Anticommuting sets for an Ising–XXZ model on the complete graph of five sites

Each site has a spin ½ with Pauli matrices X, Y, Z, and a string is a product of these. Enclose the lowest eigenvalue E₀ of
  (a) H = −2Z₁Z₂ − 2Z₁Z₃ − 2Z₁Z₄ − 2Z₁Z₅ − 2Z₂Z₃ − 2Z₂Z₄ − 2Z₂Z₅ − 2Z₃Z₄ − 2Z₃Z₅ − 2Z₄Z₅ + X₃X₄ + Y₃Y₄ + X₁X₅ + Y₁Y₅
  (b) H = −Z₁Z₂ − Z₁Z₃ − Z₁Z₄ − Z₁Z₅ − Z₂Z₃ − Z₂Z₄ − Z₂Z₅ − Z₃Z₄ − Z₃Z₅ − Z₄Z₅ + X₃X₅ + Y₃Y₅ + X₁X₄ + Y₁Y₄
  (c) H = −3Z₁Z₂ − 2Z₁Z₃ − 3Z₁Z₄ − 2Z₁Z₅ − 2Z₂Z₃ − 3Z₂Z₄ − 2Z₂Z₅ − 3Z₃Z₄ − 3Z₃Z₅ − 3Z₄Z₅ + X₂X₄ + Y₂Y₄ + X₃X₅ + Y₃Y₅

Bounds are rounded outwards (lower ones down, upper ones up). Percentages come from the rounded numbers as printed.

(a) Giving each term its own lowest eigenvalue, E₀ ≥ −24. These terms anticommute:
  Z₁Z₂ with X₁X₅, Y₁Y₅
  Z₁Z₃ with X₃X₄, Y₃Y₄, X₁X₅, Y₁Y₅
  Z₁Z₄ with X₃X₄, Y₃Y₄, X₁X₅, Y₁Y₅
  Z₂Z₃ with X₃X₄, Y₃Y₄
  Z₂Z₄ with X₃X₄, Y₃Y₄
  Z₂Z₅ with X₁X₅, Y₁Y₅
  Z₃Z₅ with X₃X₄, Y₃Y₄, X₁X₅, Y₁Y₅
  Z₄Z₅ with X₃X₄, Y₃Y₄, X₁X₅, Y₁Y₅
A sum Σ aP of mutually anticommuting strings squares to Σ a², so it is at least −√(Σ a²). Splitting the terms into such groups,
  X₃X₄ − 2Z₁Z₄ ≥ −√(1 + 4) = −√5
  Y₃Y₄ − 2Z₃Z₅ ≥ −√(1 + 4) = −√5
  X₁X₅ − 2Z₂Z₅ ≥ −√(1 + 4) = −√5
  −2Z₄Z₅ + Y₁Y₅ ≥ −√(4 + 1) = −√5
  −2Z₁Z₂ − 2Z₁Z₃ − 2Z₂Z₃ − 2Z₂Z₄ − 2Z₃Z₄ − 2Z₁Z₅ ≥ −12 (term by term)
and E₀ ≥ −12 − 4√5 ≥ −20.9443.

Putting a = ⟨P⟩ gives Σ⟨P⟩² ≤ 1 on any such set. These inequalities can be added with weights, even where the sets overlap. The weighted sets
  1 × {Z₂Z₃, X₃X₄}
  1 × {Z₁Z₄, X₃X₄}
  1 × {Z₃Z₄}
  1 × {Z₁Z₃, Y₃Y₄}
  1 × {Z₂Z₄, Y₃Y₄}
  1 × {Z₁Z₂, X₁X₅}
  1 × {Z₁Z₅}
  1 × {Z₂Z₅, X₁X₅}
  1 × {Z₃Z₅, Y₁Y₅}
  1 × {Z₄Z₅, Y₁Y₅}
add up to ⟨Z₁Z₂⟩² + ⟨Z₁Z₃⟩² + ⟨Z₁Z₄⟩² + ⟨Z₁Z₅⟩² + ⟨Z₂Z₃⟩² + ⟨Z₂Z₄⟩² + ⟨Z₂Z₅⟩² + ⟨Z₃Z₄⟩² + ⟨Z₃Z₅⟩² + ⟨Z₄Z₅⟩² + 2⟨X₃X₄⟩² + 2⟨Y₃Y₄⟩² + 2⟨X₁X₅⟩² + 2⟨Y₁Y₅⟩² ≤ 10. By Cauchy–Schwarz, with each squared coupling divided by its coefficient in that sum,
  ⟨H⟩² ≤ 10·(4 + 4 + 4 + 4 + 4 + 4 + 4 + 4 + 4 + 4 + 1/2 + 1/2 + 1/2 + 1/2) = 420,
so E₀ ≥ −2√105 ≥ −20.4940.

For an upper bound, take the uniform mixture with Z₁Z₂ = Z₁Z₃ = Z₂Z₄ = Z₂Z₅ = 1. Only products of the fixed strings have nonzero means, so ⟨Z₁Z₄⟩ = ⟨Z₁Z₅⟩ = ⟨Z₂Z₃⟩ = ⟨Z₃Z₄⟩ = ⟨Z₃Z₅⟩ = ⟨Z₄Z₅⟩ = 1, ⟨X₃X₄⟩ = ⟨Y₃Y₄⟩ = ⟨X₁X₅⟩ = ⟨Y₁Y₅⟩ = 0. This gives ⟨H⟩ = −2 − 2 − 2 − 2 − 2 − 2 − 2 − 2 − 2 − 2 = −20.

Hence −20.4940 ≤ E₀ ≤ −20, a gap of 2.5% of the trial energy's depth below the spectrum's mean (at 0). Numerically (uncertified) E₀ ≈ −20.0000, so the lower bound has all of the slack.

(b) Term by term, E₀ ≥ −14. These terms anticommute:
  Z₁Z₂ with X₁X₄, Y₁Y₄
  Z₁Z₃ with X₃X₅, Y₃Y₅, X₁X₄, Y₁Y₄
  Z₁Z₅ with X₃X₅, Y₃Y₅, X₁X₄, Y₁Y₄
  Z₂Z₃ with X₃X₅, Y₃Y₅
  Z₂Z₄ with X₁X₄, Y₁Y₄
  Z₂Z₅ with X₃X₅, Y₃Y₅
  Z₃Z₄ with X₃X₅, Y₃Y₅, X₁X₄, Y₁Y₄
  Z₄Z₅ with X₃X₅, Y₃Y₅, X₁X₄, Y₁Y₄
Grouping the terms,
  X₁X₄ − Z₂Z₄ ≥ −√(1 + 1) = −√2
  −Z₃Z₄ + Y₁Y₄ ≥ −√(1 + 1) = −√2
  X₃X₅ − Z₁Z₅ ≥ −√(1 + 1) = −√2
  −Z₄Z₅ + Y₃Y₅ ≥ −√(1 + 1) = −√2
  −Z₁Z₂ − Z₁Z₃ − Z₂Z₃ − Z₁Z₄ − Z₂Z₅ − Z₃Z₅ ≥ −6 (term by term)
and E₀ ≥ −6 − 4√2 ≥ −11.6569.

The weighted sets
  1 × {Z₁Z₂, X₁X₄}
  1 × {Z₁Z₃, X₁X₄}
  1 × {Z₁Z₄}
  1 × {Z₂Z₄, Y₁Y₄}
  1 × {Z₃Z₄, Y₁Y₄}
  1 × {Z₂Z₃, X₃X₅}
  1 × {Z₁Z₅, X₃X₅}
  1 × {Z₃Z₅}
  1 × {Z₂Z₅, Y₃Y₅}
  1 × {Z₄Z₅, Y₃Y₅}
add up to ⟨Z₁Z₂⟩² + ⟨Z₁Z₃⟩² + ⟨Z₁Z₄⟩² + ⟨Z₁Z₅⟩² + ⟨Z₂Z₃⟩² + ⟨Z₂Z₄⟩² + ⟨Z₂Z₅⟩² + ⟨Z₃Z₄⟩² + ⟨Z₃Z₅⟩² + ⟨Z₄Z₅⟩² + 2⟨X₃X₅⟩² + 2⟨Y₃Y₅⟩² + 2⟨X₁X₄⟩² + 2⟨Y₁Y₄⟩² ≤ 10. By Cauchy–Schwarz,
  ⟨H⟩² ≤ 10·(1 + 1 + 1 + 1 + 1 + 1 + 1 + 1 + 1 + 1 + 1/2 + 1/2 + 1/2 + 1/2) = 120,
so E₀ ≥ −2√30 ≥ −10.9545.

For an upper bound, take the uniform mixture with Z₁Z₂ = Z₁Z₃ = Z₂Z₄ = Z₂Z₅ = 1. Then ⟨Z₁Z₄⟩ = ⟨Z₁Z₅⟩ = ⟨Z₂Z₃⟩ = ⟨Z₃Z₄⟩ = ⟨Z₃Z₅⟩ = ⟨Z₄Z₅⟩ = 1, ⟨X₃X₅⟩ = ⟨Y₃Y₅⟩ = ⟨X₁X₄⟩ = ⟨Y₁Y₄⟩ = 0. This gives ⟨H⟩ = −1 − 1 − 1 − 1 − 1 − 1 − 1 − 1 − 1 − 1 = −10.

Hence −10.9545 ≤ E₀ ≤ −10, a gap of 9.5% of the trial energy's depth below the spectrum's mean (at 0). Numerically E₀ ≈ −10.0000, so the lower bound has all of the slack.

(c) Term by term, E₀ ≥ −30. These terms anticommute:
  Z₁Z₂ with X₂X₄, Y₂Y₄
  Z₁Z₃ with X₃X₅, Y₃Y₅
  Z₁Z₄ with X₂X₄, Y₂Y₄
  Z₁Z₅ with X₃X₅, Y₃Y₅
  Z₂Z₃ with X₂X₄, Y₂Y₄, X₃X₅, Y₃Y₅
  Z₂Z₅ with X₂X₄, Y₂Y₄, X₃X₅, Y₃Y₅
  Z₃Z₄ with X₂X₄, Y₂Y₄, X₃X₅, Y₃Y₅
  Z₄Z₅ with X₂X₄, Y₂Y₄, X₃X₅, Y₃Y₅
Grouping the terms,
  −3Z₁Z₂ + X₂X₄ ≥ −√(9 + 1) = −√10
  −3Z₁Z₄ + Y₂Y₄ ≥ −√(9 + 1) = −√10
  −3Z₃Z₄ + X₃X₅ ≥ −√(9 + 1) = −√10
  −3Z₄Z₅ + Y₃Y₅ ≥ −√(9 + 1) = −√10
  −2Z₁Z₃ − 2Z₂Z₃ − 3Z₂Z₄ − 2Z₁Z₅ − 2Z₂Z₅ − 3Z₃Z₅ ≥ −14 (term by term)
and E₀ ≥ −14 − 4√10 ≥ −26.6492.

The weighted sets
  2 × {Z₂Z₃, X₂X₄}
  3 × {Z₁Z₄, X₂X₄}
  3 × {Z₂Z₄}
  3 × {Z₁Z₂, Y₂Y₄}
  2 × {Z₃Z₄, Y₂Y₄}
  2 × {Z₁Z₃, X₃X₅}
  1 × {Z₃Z₄, X₃X₅}
  2 × {Z₁Z₅, X₃X₅}
  3 × {Z₃Z₅}
  2 × {Z₂Z₅, Y₃Y₅}
  3 × {Z₄Z₅, Y₃Y₅}
add up to 3⟨Z₁Z₂⟩² + 2⟨Z₁Z₃⟩² + 3⟨Z₁Z₄⟩² + 2⟨Z₁Z₅⟩² + 2⟨Z₂Z₃⟩² + 3⟨Z₂Z₄⟩² + 2⟨Z₂Z₅⟩² + 3⟨Z₃Z₄⟩² + 3⟨Z₃Z₅⟩² + 3⟨Z₄Z₅⟩² + 5⟨X₂X₄⟩² + 5⟨Y₂Y₄⟩² + 5⟨X₃X₅⟩² + 5⟨Y₃Y₅⟩² ≤ 26. By Cauchy–Schwarz,
  ⟨H⟩² ≤ 26·(9/3 + 4/2 + 9/3 + 4/2 + 4/2 + 9/3 + 4/2 + 9/3 + 9/3 + 9/3 + 1/5 + 1/5 + 1/5 + 1/5) = 3484/5,
so E₀ ≥ −26.3970.

For an upper bound, take the uniform mixture with Z₁Z₂ = Z₂Z₄ = Z₃Z₅ = Z₄Z₅ = 1. Then ⟨Z₁Z₃⟩ = ⟨Z₁Z₄⟩ = ⟨Z₁Z₅⟩ = ⟨Z₂Z₃⟩ = ⟨Z₂Z₅⟩ = ⟨Z₃Z₄⟩ = 1, ⟨X₂X₄⟩ = ⟨Y₂Y₄⟩ = ⟨X₃X₅⟩ = ⟨Y₃Y₅⟩ = 0. This gives ⟨H⟩ = −3 − 2 − 3 − 2 − 2 − 3 − 2 − 3 − 3 − 3 = −26.

Hence −26.3970 ≤ E₀ ≤ −26, a gap of 1.5% of the trial energy's depth below the spectrum's mean (at 0). Numerically E₀ ≈ −26.0000, so the lower bound has all of the slack.